Casimir bounds for a Heisenberg magnet on an infinite decorated chain of five sites per cell

Site i has spin sᵢ and spin vector Sᵢ (ħ = 1). H is the sum of h over all shifts of the site numbers by multiples of 5. Enclose the ground-state energy per cell, e₀, for
  (a) h = 5S₁·S₄ + 5S₂·S₃ + S₃·S₄ + 2S₃·S₅ + 2S₃·S₈ + 5S₄·S₉ + 5S₄·S₁₀ + 5S₅·S₆ + 5S₅·S₉, with spin 1/2 on sites 1, 2 and 5; 5/2 on sites 3 and 4
  (b) h = S₁·S₄ + S₂·S₃ + S₃·S₄ + S₃·S₅ + 2S₃·S₈ + S₄·S₉ + S₄·S₁₀ + 2S₅·S₆ + S₅·S₉, with spin 1 on sites 1, 2 and 5; 1/2 on sites 3 and 4

Bounds are rounded outwards (lower ones down, upper ones up). Percentages come from the rounded numbers as printed.

(a) Giving each term its own lowest eigenvalue, e₀ ≥ −449/4. Larger blocks can do better, and the addition of angular momenta solves some of them. Translates of a term count as the same term.

If the spins of two groups of sites add up to p ≥ q, the scalar product of their spin vectors is at least −q(p + 1). Allowing stars (a site with some of its neighbours), write h as the sum of the left sides in
  4S₂·S₃ ≥ −4·(1/2)·(7/2) = −7
  (5/2)S₆·(S₅ + S₉) ≥ −(5/2)·(1/2)·4 = −5
  S₈·(S₃ + S₇ + S₁₀ + S₁₃) ≥ −(5/2)·7 = −35/2
  (3/2)S₉·(S₄ + S₅ + S₆ + S₁₄ + S₁₅) ≥ −(3/2)·(5/2)·(15/2) = −225/8
  S₉·(S₄ + S₅ + S₆ + S₈ + S₁₄ + S₁₅) ≥ −(5/2)·10 = −25
  (3/2)S₁₀·(S₄ + S₁₁ + S₁₄) ≥ −(3/2)·(1/2)·(13/2) = −39/8
  S₁₀·(S₄ + S₈ + S₁₁ + S₁₄) ≥ −(1/2)·9 = −9/2
The shared terms add up: 4 + 1 = 5 for S₂·S₃; 5/2 + 3/2 + 1 = 5 for S₅·S₆, S₁·S₄; 1·2 = 2 for S₃·S₈; 1 + 1 = 2 for S₃·S₅; (3/2)·2 + 1·2 = 5 for S₄·S₉; 3/2 + 1 + 3/2 + 1 = 5 for S₅·S₉, S₄·S₁₀. So e₀ ≥ −92. Allowing fully connected groups gains nothing. Allowing bipartite blocks (two groups with every bond between them) gains nothing.

For an upper bound, take the state, repeated every ten sites, with
  S₂ and S₃ coupled to spin 2 down, with scalar product −7/4 and ⟨S₂ᶻ⟩ = 1/3, ⟨S₃ᶻ⟩ = −7/3
  S₇ and S₈ coupled to spin 2 up, with scalar product −7/4 and ⟨S₇ᶻ⟩ = −1/3, ⟨S₈ᶻ⟩ = 7/3
  S₁ᶻ = S₁₀ᶻ = −1/2, S₄ᶻ = 5/2, S₅ᶻ = S₆ᶻ = 1/2, S₉ᶻ = −5/2
The moments follow from a rule: if spins p and q are coupled to total spin S with Sᶻ = S, the first has the mean z component [S(S+1) + p(p+1) − q(q+1)]/(2S + 2). A bond between separate factors of the state gives ⟨Sᵢᶻ⟩⟨Sⱼᶻ⟩. Two cells give e₀ ≤ [5·(−1/2)·(5/2) + 5·(−7/4) + (−7/3)·(5/2) + 2·(−7/3)·(1/2) + 2·(−7/3)·(7/3) + 5·(5/2)·(−5/2) + 5·(5/2)·(−1/2) + 5·(1/2)·(1/2) + 5·(1/2)·(−5/2) + 5·(1/2)·(−5/2) + 5·(−7/4) + (7/3)·(−5/2) + 2·(7/3)·(−1/2) + 2·(7/3)·(−7/3) + 5·(−5/2)·(5/2) + 5·(−5/2)·(1/2) + 5·(−1/2)·(−1/2) + 5·(−1/2)·(5/2)]/2 = −689/9 ≤ −76.5555.

Hence −92 ≤ e₀ ≤ −76.5555, a gap of 20% of the trial energy's depth below the spectrum's mean (at 0).

(b) Term by term, e₀ ≥ −12.

Allowing stars, write h as the sum of the left sides in
  S₆·S₅ ≥ −1·2 = −2
  (1/2)S₆·(S₅ + S₉) ≥ −(1/2)·1·(5/2) = −5/4
  (1/2)S₈·(S₃ + S₇ + S₁₃) ≥ −(1/2)·(1/2)·3 = −3/4
  (1/2)S₈·(S₃ + S₇ + S₉ + S₁₀ + S₁₃) ≥ −(1/2)·(1/2)·(9/2) = −9/8
  (1/2)S₉·(S₄ + S₅ + S₆ + S₈ + S₁₄ + S₁₅) ≥ −(1/2)·(1/2)·(11/2) = −11/8
  (1/2)S₁₀·(S₄ + S₈ + S₁₁ + S₁₄) ≥ −(1/2)·1·(7/2) = −7/4
Here 1 + 1/2 + 1/2 = 2 for S₅·S₆; 1/2 + 1/2 = 1 for S₁·S₄, S₂·S₃, S₃·S₄, S₃·S₅, S₅·S₉, S₄·S₁₀; (1/2)·2 + (1/2)·2 = 2 for S₃·S₈; (1/2)·2 = 1 for S₄·S₉. So e₀ ≥ −33/4 = −8.25.

Over all pairs of a group with total spin S, Σ Sᵢ·Sⱼ = [S(S+1) − Σ sᵢ(sᵢ+1)]/2. Allowing fully connected groups, write h as the sum of the left sides in
  (1/2)S₆·S₅ ≥ −(1/2)·1·2 = −1
  S₈·(S₃ + S₇ + S₉ + S₁₀ + S₁₃) ≥ −(1/2)·(9/2) = −9/4
  (1/2)S₉·(S₄ + S₁₄ + S₁₅) ≥ −3/4
  (1/2)S₁₀·(S₄ + S₁₁) ≥ −5/4
  S₅·S₆ + S₅·S₉ + S₆·S₉ ≥ (3/4 − 2·2 − 3/4)/2 = −2
Here 1/2 + 1/2 + 1 = 2 for S₅·S₆; 1·2 = 2 for S₃·S₈; (1/2)·2 = 1 for S₄·S₉; 1/2 + 1/2 = 1 for S₄·S₁₀. So e₀ ≥ −29/4 = −7.25. Allowing bipartite blocks gains nothing.

For an upper bound, take the state, repeated every ten sites, with
  S₇ + S₁₃ (spin 3/2) and S₈ coupled to spin 1 up, with scalar product −5/4 and ⟨S₇ᶻ⟩ = 5/6, ⟨S₈ᶻ⟩ = −1/4, ⟨S₁₃ᶻ⟩ = 5/12
  the singlets S₁₀·S₁₁ = S₅·S₆ = −2
  S₂ᶻ = −1, S₄ᶻ = −1/2, S₉ᶻ = 1/2
In a group of sites at its largest spin p, Sᵢ acts as sᵢ/p times the group's spin, and an inner bond gives sᵢsⱼ. Two cells give e₀ ≤ [(−1)·(5/12) + (5/12)·(−1/2) + 2·(5/12)·(−1/4) + (−1/2)·(1/2) + 2·(−2) − 5/6 + (−1/4)·(1/2) + 2·(−5/12) + (1/2)·(−1/2) + 2·(−2)]/2 = −89/16 = −5.5625.

Hence −7.25 ≤ e₀ ≤ −5.5625, a gap of 30% of the trial energy's depth below the spectrum's mean (at 0).